Ground-state phase diagram of the Ising model on the fcc lattice

The infinite fcc lattice consists of the integer points (x, y, z) with x + y + z even, with metric R² = x² + y² + z². Each site has a spin σ = ±1, and H = Σ J σᵢσⱼ, counting each pair once, with couplings labelled by symmetry class.

class | R² | example | pairs per site
1 | 2 | (0,0,0) to (1,1,0) | 6
2 | 4 | (0,0,0) to (2,0,0) | 3

Bound the ground-state energy per site, E₀, for all real J₁ and J₂.

With spatial averages C = ⟨σᵢσⱼ⟩, the energy per site is E = 6J₁C₁ + 3J₂C₂. An inequality that holds in every state of a small cluster can be averaged over all the cluster's symmetry images. That makes it a linear constraint on these moments in any configuration, periodic or not. Below, a, b, c, … are the values on a cluster's sites, in order, and brackets give the classes of their pairs.

On the right triangle a (0,0,0), b (2,0,0), c (1,1,0) [ac, bc in class 1; ab in 2], ⟨(a+b−c)²⟩ = 3 − 4C₁ + 2C₂ ≥ 1, as the sum is odd, so L₁ = 1 − 2C₁ + C₂ ≥ 0.
On the equilateral triangle a (0,0,0), b (1,1,0), c (1,0,1) [all pairs in class 1], (a+b+c)² ≥ 1 gives L₂ = 1 + 3C₁ ≥ 0.
On a (1,−1,0), b (0,0,0), c (2,0,0), d (1,1,0), e (1,0,1) [ab, ac, ae, bd, be, cd, ce, de in 1; ad, bc in 2], ⟨(a+b+c+d+e)²⟩ = 5 + 16C₁ + 4C₂ ≥ 1, so L₃ = 1 + 4C₁ + C₂ ≥ 0.

These, with the obvious 1 − C₂ ≥ 0, enclose a polygon with 4 vertices. As E is linear, its least value at a vertex bounds E₀ from below.

vertex | k with Lₖ = 0 | C₁ | C₂ | E
I | 1 | 1 | 1 | 6J₁ + 3J₂
II | 1, 3 | 0 | −1 | −3J₂
III | 2 | −1/3 | 1 | 3J₂ − 2J₁
IV | 2, 3 | −1/3 | 1/3 | J₂ − 2J₁

Periodic structures realize these:
I: σ = +1 everywhere.
II: σ = −1 only where x + y − z ≡ 0 mod 4 (2-site cell, L1₁ order).
III: σ = −1 only where y ≡ 0 mod 2 (2-site cell, L1₀ order).
IV: σ = −1 only where 2x + z ≡ 0, 1 mod 4 (4-site cell, chalcopyrite-like order).

As all 4 are realized, the bound is always exact. A realized vertex is a ground state wherever no adjacent vertex (in brackets) is lower:
I: J₁ + J₂ ≤ 0 (II), J₁ ≤ 0 (III).
II: J₁ + J₂ ≥ 0 (I), 2J₂ ≥ J₁ (IV).
III: J₁ ≥ 0 (I), J₂ ≤ 0 (IV).
IV: J₁ ≥ 2J₂ (II), J₂ ≥ 0 (III).

The last table starts from the box in which each moment has its own range, and admits the Lₖ by cluster size. It counts the region's vertices and those that a structure realizes. The searches whose results were kept took under 0.01 s, with candidate clusters and inequalities already listed.

inequalities | vertices | realized | relative area
none | 4 | 1 | 2.77
up to 3 sites | 4 | 3 | 1.15
up to 5 sites | 4 | 4 | 1.00